Li₃He¹⁰⁺ as an irregular cluster: a lower bound from the local energy, built term by term

An electron moves around these fixed nuclei, with positions (x, y, z) in bohr:
  1: charge 2 at (0.28, −0.22, 0.4)
  2: charge 3 at (0.59, 0.06, −0.16)
  3: charge 3 at (−0.37, −0.36, −0.1)
  4: charge 3 at (−0.31, 0.36, 0.14)
E is the ground-state energy. In atomic units, without the constant repulsion between the nuclei, H = −∇²/2 + V, where V is the sum over the nuclei of −(charge)/(distance from the nucleus). Write Δ for ∇².
A variational calculation with many Gaussians gives E ≈ −15.65 (computed). The task is to prove a lower bound without a basis set.

Terms that are alike share a coefficient, and are written as sums:
  Σ is over all the nuclei
  Σ_A is over nucleus 1
  Σ_B is over nucleus 2
  Σ_C is over nucleus 3
  Σ_D is over nucleus 4
  Σ_K is over the pair (1, 2), 0.70 apart
  Σ_L is over the pair (3, 4), 0.76 apart
  Σ_M is over the pair (1, 3), 0.83 apart
  Σ_P is over the pair (2, 3), 1.0 apart
  Σ_U is over the triple (1, 2, 4)
Inside a sum, a, b and d are the electron's distances from the first, second and third nucleus. So |∇a| = 1 and Δa = 2/a, and c = ∇a·∇b is the cosine of the angle between the directions to the two nuclei. Also r² = x² + y² + z².

The local energy of φ = exp(−S) is
  W = Hφ/φ = V + ΔS/2 − |∇S|²/2.
For any state ψ, integration by parts gives ⟨ψ|H − W|ψ⟩ = ∫|∇ψ − ψ∇φ/φ|²/2 ≥ 0, so E ≥ inf W (Barta's inequality). Here S must be finite inside the region. It may have cusps, but no kink across a surface, which would add a delta function to W. W is concave in the coefficients of S, so optimizing them is a convex problem with one constraint for each configuration, and only a few constraints are active. Adding a multiple of f to S changes W at the rate Δf/2 − ∇S·∇f. It can raise the best bound by at most its coefficient times the sum of these rates, weighted by the active constraints' Lagrange multipliers. Limits are for ε → 0⁺. Where W diverges, the constraint is that its leading coefficient is not negative, and the rates are those of that coefficient. The rates use the printed coefficients. Multipliers and optimized values are only computed. The multipliers add up to 1, apart from those where W diverges, and negligible ones are left out. “Proved” means that W ≥ the bound was verified for all configurations by interval arithmetic on boxes, with 1/r as a coordinate far away, and with each pole bounded through its coefficient. Proved bounds are rounded down, and the gaps and their percentages come from the bounds and E as printed.

Start with S = α Σ_A(a) + β Σ_B(a) + γ Σ_C(a) + δ Σ_D(a), a product of orbitals on all the nuclei. W's poles at the nuclei must not be negative, so α ≥ 2, β ≥ 3, γ ≥ 3 and δ ≥ 3. But far away all the ∇a are parallel, so |∇S|² tends to at least 121, and the best bound is only −121/2. S needs each cusp only near its own nucleus.

Each new term comes from a scan of simple ones, with additive constants sized from the variational calculation. Every candidate in turn is added, with all the coefficients roughly optimized, and one is picked by how close its bound comes to the computed E, with a penalty for a long formula. The other candidates shown are sampled afterwards, favouring those that gain, but leaving out any that beat it or nearly tie. Pairs of the candidates shown are tried too, though some may be skipped. A pair is kept only if it looks clearly better than those tried that include the term picked and have no tiny coefficient. The search also tries dropping a term that it added earlier, or changing any additive constant in it. These tries are reported only when they are adopted.

Round 1. About 470 candidates are tried for a term ηf, including these:
  f = Σ_A(ln(1 + a)), Δf = Σ_A(2/(a(1 + a)) − 1/(1 + a)²).
  f = ln(Σ(exp(−2.5a))), for which, with m for the sum, ∇m = Σ((−2.5 exp(−2.5a))∇a), Δm = Σ((6.25 − 5/a) exp(−2.5a)) and Δf = Δm/m − |∇m|²/m².
  f = ln(Σ_A(exp(−4a)) + Σ_B(exp(−4a)) + 1.5 Σ_C(exp(−4a)) + Σ_D(exp(−4a))).
  f = Σ_B(√(0.5 + a²)), Δf = Σ_B(3/√(0.5 + a²) − a²/((0.5 + a²)√(0.5 + a²))).
  f = Σ_K(1/(a² + b²)), Δf = Σ_K(−12/(a² + b²)² + 8a²/(a² + b²)³ + 8b²/(a² + b²)³ + 16abc/(a² + b²)³).
  f = √(0.5 + r²), Δf = 3/√(0.5 + r²) − r²/((0.5 + r²)√(0.5 + r²)).
  f = Σ_M(1/(a + b)), Δf = Σ_M(−2/(a(a + b)²) − 2/(b(a + b)²) + 4(1 + c)/(a + b)³).
With all the coefficients optimized again:
  f | best η | bound
  Σ_A(ln(1 + a)) | 3.9 | −42.6
  ln(Σ(exp(−2.5a))) | −1.5 | −16.3
  ln(Σ_A(exp(−4a)) + Σ_B(exp(−4a)) + 1.5 Σ_C(exp(−4a)) + Σ_D(exp(−4a))) | −0.69 | −16.9
  Σ_B(√(0.5 + a²)) | −1.1 | −52.4
  Σ_K(1/(a² + b²)) | no gain (meaning under about 1% of what is left to gain)
  √(0.5 + r²) | −10 | −19.3
  Σ_M(1/(a + b)) | −0.78 | −48.7
Keep ln(Σ(exp(−2.5a))), so that S = α Σ_A(a) + β Σ_B(a) + γ Σ_C(a) + δ Σ_D(a) + η ln(Σ(exp(−2.5a))).
With η = −1.53, δ = 0.33, γ = 0.33, β = 0.26 and α = 0.04, E ≥ −16.37 is proved, which leaves a gap of 0.72 to the computed E.
At the optimum, the active constraints are:
  (1) (−0.05, 0, −0.02), 0.47 from nucleus 4: multiplier 0.33
  (2) (−0.34, −0.07, 0.32), 0.47 from nucleus 4: multiplier 0.3
  (3) (0.765, 0.043, −0.134), 0.18 from nucleus 2: multiplier 0.19
  (4) (−0.45, −0.53, −0.03), 0.20 from nucleus 3: multiplier 0.09
  (5) (−0.37, 0.44, 0.32), 0.21 from nucleus 4: multiplier 0.09

Round 2. About 440 candidates are tried for a term ζf, including these:
  f = ln(Σ(1/(1 + a²))), for which, with m for the sum, ∇m = Σ((−2a/(1 + a²)²)∇a), Δm = Σ(8a²/(1 + a²)³ − 6/(1 + a²)²) and Δf = Δm/m − |∇m|²/m².
  f = Σ_P(1/(a + b)), Δf = Σ_P(−2/(a(a + b)²) − 2/(b(a + b)²) + 4(1 + c)/(a + b)³).
  f = Σ_M((a − b)²/(a + b)²), Δf = Σ_M(4(a − b)/(a(a + b)²) − 4(a − b)/(b(a + b)²) + 4(1 − c)/(a + b)² − 4(a − b)²/(a(a + b)³) − 4(a − b)²/(b(a + b)³) + 12(1 + c)(a − b)²/(a + b)⁴).
  f = ln(0.2 Σ_A(exp(−2.5a)) + Σ_B(exp(−2.5a)) + Σ_C(exp(−2.5a)) + Σ_D(exp(−2.5a))).
With all the coefficients optimized again:
  f | rates at (1), (2), (3), (4), (5) | weighted sum | best ζ | bound
  ln(Σ(1/(1 + a²))) | −1.5, −0.33, 1.1, 1.1, 0.99 | −0.20 | −0.68 | −16.26
  Σ_P(1/(a + b)) | −2.5, 0.94, 2.5, 2.4, 1.6 | 0.29 | no gain
  Σ_M((a − b)²/(a + b)²) | 2.0, 1.6, 0.13, 1.8, 0.26 | 1.4 | 0.034 | −16.31
  ln(0.2 Σ_A(exp(−2.5a)) + Σ_B(exp(−2.5a)) + Σ_C(exp(−2.5a)) + Σ_D(exp(−2.5a))) | −1.6, 0.86, −1.2, 0.34, 0.46 | −0.43 | −0.59 | −16.16
Keep ln(0.2 Σ_A(exp(−2.5a)) + Σ_B(exp(−2.5a)) + Σ_C(exp(−2.5a)) + Σ_D(exp(−2.5a))), so that S = α Σ_A(a) + β Σ_B(a) + γ Σ_C(a) + δ Σ_D(a) + η ln(Σ(exp(−2.5a))) + ζ ln(0.2 Σ_A(exp(−2.5a)) + Σ_B(exp(−2.5a)) + Σ_C(exp(−2.5a)) + Σ_D(exp(−2.5a))).
With ζ = −0.6, η = −0.9, δ = 0.36, γ = 0.34, β = 0.22 and α = 0.14, E ≥ −16.17 is proved, which leaves a gap of 0.52.
At the optimum, the active constraints are:
  (1) (0.01, −0.03, 0.02), 0.50 from nucleus 1: multiplier 0.53
  (2) (−0.41, 0.53, 0.22), 0.21 from nucleus 4: multiplier 0.18
  (3) (−0.49, −0.53, −0.13), 0.21 from nucleus 3: multiplier 0.16
  (4) (0.43, −0.31, 0.54), 0.22 from nucleus 1: multiplier 0.07
  (5) (0.78, 0.06, −0.18), 0.19 from nucleus 2: multiplier 0.06

Round 3. About 420 candidates are tried for a term κf, including these:
  f = √(0.5 + r²).
  f = ln(Σ(exp(−6a))), for which, with m for the sum, ∇m = Σ((−6 exp(−6a))∇a), Δm = Σ((36 − 12/a) exp(−6a)) and Δf = Δm/m − |∇m|²/m².
  f = y²/(0.2 + r²), Δf = 2/(0.2 + r²) − 14y²/(0.2 + r²)² + 8r²y²/(0.2 + r²)³.
  f = Σ_L(a/(a + b)), Δf = Σ_L(2/(a(a + b)) − 2(2 + c)/(a + b)² − 2a/(b(a + b)²) + 4a(1 + c)/(a + b)³).
  f = z²/(0.5 + r²)², Δf = 2/(0.5 + r²)² − 28z²/(0.5 + r²)³ + 24r²z²/(0.5 + r²)⁴.
One more from the sample is left out, because its weighted sum of rates is unreliable.
With all the coefficients optimized again:
  f | rates at (1), (2), (3), (4), (5) | weighted sum | best κ | bound
  √(0.5 + r²) | 2.12, −1.97, −2.07, −1.94, −2.31 | 0.16 | 1.3 | −16.02
  ln(Σ(exp(−6a))) | 6.4, −0.13, −0.41, −0.32, −3.2 | 3.1 | 0.041 | −16.06
  y²/(0.2 + r²) | 4.8, −2.9, −2.5, 0.25, 1.2 | 1.7 | 0.018 | −16.14
  Σ_L(a/(a + b)) | 0.058, 0.33, −0.30, 0.020, 0.034 | 0.046 | no gain
  z²/(0.5 + r²)² | 4.0, 0.56, 0.80, −0.74, 0.68 | 2.3 | 0.010 | −16.14
Keep √(0.5 + r²), so that S = α Σ_A(a) + β Σ_B(a) + γ Σ_C(a) + δ Σ_D(a) + η ln(Σ(exp(−2.5a))) + ζ ln(0.2 Σ_A(exp(−2.5a)) + Σ_B(exp(−2.5a)) + Σ_C(exp(−2.5a)) + Σ_D(exp(−2.5a))) + κ√(0.5 + r²).
With κ = 1.3, ζ = −0.8, η = −0.87, δ = −0.12, γ = −0.14, β = −0.3 and α = 0.06, E ≥ −16.03 is proved, which leaves a gap of 0.38.
At the optimum, the active constraints are:
  (1) (−0.42, −0.07, 0.25), 0.46 from nuclei 3 and 4: multiplier 0.49
  (2) (−0.05, 0.03, −0.09), 0.48 from nucleus 4: multiplier 0.24
  (3) (0.5, −0.31, 0.55), 0.28 from nucleus 1: multiplier 0.19
  (4) (0.67, 0.07, −0.18), 0.083 from nucleus 2: multiplier 0.08

Round 4. About 420 candidates are tried for a term νf, including these:
  f = Σ_P(ln(a + b)), Δf = Σ_P(2/(a(a + b)) + 2/(b(a + b)) − 2(1 + c)/(a + b)²).
  f = ln(0.05 + r²), Δf = 6/(0.05 + r²) − 4r²/(0.05 + r²)².
  f = ln(0.03 Σ_A(exp(−6a)) + Σ_B(exp(−6a)) + Σ_C(exp(−6a)) + Σ_D(exp(−6a))).
  f = ln(Σ(exp(−4a))), for which, with m for the sum, ∇m = Σ((−4 exp(−4a))∇a), Δm = Σ((16 − 8/a) exp(−4a)) and Δf = Δm/m − |∇m|²/m².
  f = Σ_P(ln(a² + b²)), Δf = Σ_P(12/(a² + b²) − 4a²/(a² + b²)² − 4b²/(a² + b²)² − 8abc/(a² + b²)²).
  f = Σ_U(ln(a² + b² + d²)).
The rates are left out, because not all their weighted sums are reliable.
With all the coefficients optimized again:
  f | best ν | bound
  Σ_P(ln(a + b)) | −0.044 | −16.015
  ln(0.05 + r²) | no gain
  ln(0.03 Σ_A(exp(−6a)) + Σ_B(exp(−6a)) + Σ_C(exp(−6a)) + Σ_D(exp(−6a))) | 0.033 | −15.914
  ln(Σ(exp(−4a))) | 0.17 | −15.906
  Σ_P(ln(a² + b²)) | −0.020 | −16.015
  Σ_U(ln(a² + b² + d²)) | −0.013 | −16.015
Keep ln(Σ(exp(−4a))), so that S = α Σ_A(a) + β Σ_B(a) + γ Σ_C(a) + δ Σ_D(a) + η ln(Σ(exp(−2.5a))) + ζ ln(0.2 Σ_A(exp(−2.5a)) + Σ_B(exp(−2.5a)) + Σ_C(exp(−2.5a)) + Σ_D(exp(−2.5a))) + κ√(0.5 + r²) + ν ln(Σ(exp(−4a))).
With ν = 0.17, κ = 1.5, ζ = −0.76, η = −1.32, δ = −0.28, γ = −0.27, β = −0.44 and α = −0.05, E ≥ −15.92 is proved, which leaves a gap of 0.27.
At the optimum, the active constraints are:
  (1) (−0.42, 0.11, 0.27), 0.30 from nucleus 4: multiplier 0.353
  (2) (0.43, −0.5, 0.28), 0.34 from nucleus 1: multiplier 0.29
  (3) (−0.16, 0.27, −0.1), 0.30 from nucleus 4: multiplier 0.14
  (4) (−0.11, 0.04, −0.02), 0.41 from nucleus 4: multiplier 0.14
  (5) (0.69, 0.06, −0.15), 0.10 from nucleus 2: multiplier 0.07
  (6) (−0.07, 0.49, 0.08), 0.28 from nucleus 4: multiplier 0.007

Round 5. About 410 candidates are tried for a term τf, including these:
  f = Σ_A(a²/(0.5 + a)), Δf = Σ_A(6/(0.5 + a) − 6a/(0.5 + a)² + 2a²/(0.5 + a)³).
  f = Σ_L((a − b)²/(a + b)²), Δf = Σ_L(4(a − b)/(a(a + b)²) − 4(a − b)/(b(a + b)²) + 4(1 − c)/(a + b)² − 4(a − b)²/(a(a + b)³) − 4(a − b)²/(b(a + b)³) + 12(1 + c)(a − b)²/(a + b)⁴).
  f = xy/(0.5 + r²), Δf = 8r²xy/(0.5 + r²)³ − 14xy/(0.5 + r²)².
  f = x/√(0.2 + r²), Δf = 3r²x/((0.2 + r²)²√(0.2 + r²)) − 5x/((0.2 + r²)√(0.2 + r²)).
  f = Σ_L(a/(1 + b)), Δf = Σ_L(2/(a(1 + b)) − 2a/(b(1 + b)²) − 2c/(1 + b)² + 2a/(1 + b)³).
With all the coefficients optimized again:
  f | rates at (1), (2), (3), (4), (5), (6) | weighted sum | best τ | bound
  Σ_A(a²/(0.5 + a)) | 0.22, 0.27, −0.19, 1.2, −0.98, −0.44 | 0.23 | 0.34 | −15.863
  Σ_L((a − b)²/(a + b)²) | 3.0, 0.047, 1.6, 3.5, 0.095, 0.53 | 1.8 | 0.013 | −15.886
  xy/(0.5 + r²) | 0.18, 2.2, 0.69, 0.13, −0.39, −0.60 | 0.78 | 0.0062 | −15.902
  x/√(0.2 + r²) | 3.4, −1.4, 0.71, 2.0, −3.3, −2.3 | 0.93 | 0.019 | −15.895
  Σ_L(a/(1 + b)) | 0.68, −0.16, 0.065, 1.2, −0.79, −1.9 | 0.30 | 0.059 | −15.894
Keep Σ_A(a²/(0.5 + a)), so that S = α Σ_A(a) + β Σ_B(a) + γ Σ_C(a) + δ Σ_D(a) + η ln(Σ(exp(−2.5a))) + ζ ln(0.2 Σ_A(exp(−2.5a)) + Σ_B(exp(−2.5a)) + Σ_C(exp(−2.5a)) + Σ_D(exp(−2.5a))) + κ√(0.5 + r²) + ν ln(Σ(exp(−4a))) + τ Σ_A(a²/(0.5 + a)).
With τ = 0.3, ν = 0.18, κ = 1.7, ζ = −0.8, η = −1.333, δ = −0.34, γ = −0.35, β = −0.52 and α = −0.33, E ≥ −15.87 is proved, which leaves a gap of 0.22.
At the optimum, the active constraints are:
  (1) (−0.48, 0.13, 0.25), 0.31 from nucleus 4: multiplier 0.41
  (2) (0.25, −0.26, 0.09), 0.31 from nucleus 1: multiplier 0.29
  (3) (−0.25, 0.45, −0.24), 0.40 from nucleus 4: multiplier 0.15
  (4) (−0.06, 0.59, 0.07), 0.35 from nucleus 4: multiplier 0.11
  (5) (0.66, 0.06, −0.15), 0.071 from nucleus 2: multiplier 0.04

Round 6. About 400 candidates are tried for a term ξf, including these:
  f = ln(Σ_A(exp(−2.5a)) + 0.03 Σ_B(exp(−2.5a)) + Σ_C(exp(−2.5a)) + Σ_D(exp(−2.5a))).
  f = ln(Σ_A(exp(−2.5a)) + 0.1 Σ_B(exp(−2.5a)) + Σ_C(exp(−2.5a)) + Σ_D(exp(−2.5a))).
  f = Σ_L(1/(0.5 + ab)), Δf = Σ_L(−2a/(b(0.5 + ab)²) − 2b/(a(0.5 + ab)²) − 2c/(0.5 + ab)² + 2a²/(0.5 + ab)³ + 2b²/(0.5 + ab)³ + 4abc/(0.5 + ab)³).
  f = x²/(0.5 + r²)², Δf = 2/(0.5 + r²)² − 28x²/(0.5 + r²)³ + 24r²x²/(0.5 + r²)⁴.
With all the coefficients optimized again:
  f | rates at (1), (2), (3), (4), (5) | weighted sum | best ξ | bound
  ln(Σ_A(exp(−2.5a)) + 0.03 Σ_B(exp(−2.5a)) + Σ_C(exp(−2.5a)) + Σ_D(exp(−2.5a))) | 0.35, −2.6, 3.4, 2.8, 3.3 | 0.34 | 0.050 | −15.853
  ln(Σ_A(exp(−2.5a)) + 0.1 Σ_B(exp(−2.5a)) + Σ_C(exp(−2.5a)) + Σ_D(exp(−2.5a))) | 0.38, −2.5, 3.4, 2.8, −0.91 | 0.21 | 0.058 | −15.855
  Σ_L(1/(0.5 + ab)) | 0.13, 0.39, 3.0, 3.5, 2.9 | 1.1 | 0.039 | −15.828
  x²/(0.5 + r²)² | −3.5, −0.70, 0.94, 1.6, −3.4 | −1.5 | −0.034 | −15.832
Keep Σ_L(1/(0.5 + ab)), so that S = α Σ_A(a) + β Σ_B(a) + γ Σ_C(a) + δ Σ_D(a) + η ln(Σ(exp(−2.5a))) + ζ ln(0.2 Σ_A(exp(−2.5a)) + Σ_B(exp(−2.5a)) + Σ_C(exp(−2.5a)) + Σ_D(exp(−2.5a))) + κ√(0.5 + r²) + ν ln(Σ(exp(−4a))) + τ Σ_A(a²/(0.5 + a)) + ξ Σ_L(1/(0.5 + ab)).
With ξ = 0.04, τ = 0.4, ν = 0.19, κ = 1.8, ζ = −0.77, η = −1.42, δ = −0.355, γ = −0.366, β = −0.57 and α = −0.45, E ≥ −15.836 is proved, which leaves a gap of 0.19.

In all, S = −0.45 Σ_A(a) − 0.57 Σ_B(a) − 0.366 Σ_C(a) − 0.355 Σ_D(a) − 1.42 ln(Σ(exp(−2.5a))) − 0.77 ln(0.2 Σ_A(exp(−2.5a)) + Σ_B(exp(−2.5a)) + Σ_C(exp(−2.5a)) + Σ_D(exp(−2.5a))) + 1.8√(0.5 + r²) + 0.19 ln(Σ(exp(−4a))) + 0.4 Σ_A(a²/(0.5 + a)) + 0.04 Σ_L(1/(0.5 + ab))
gives E ≥ −15.836. The gap is 1.2% of the binding energy, −E.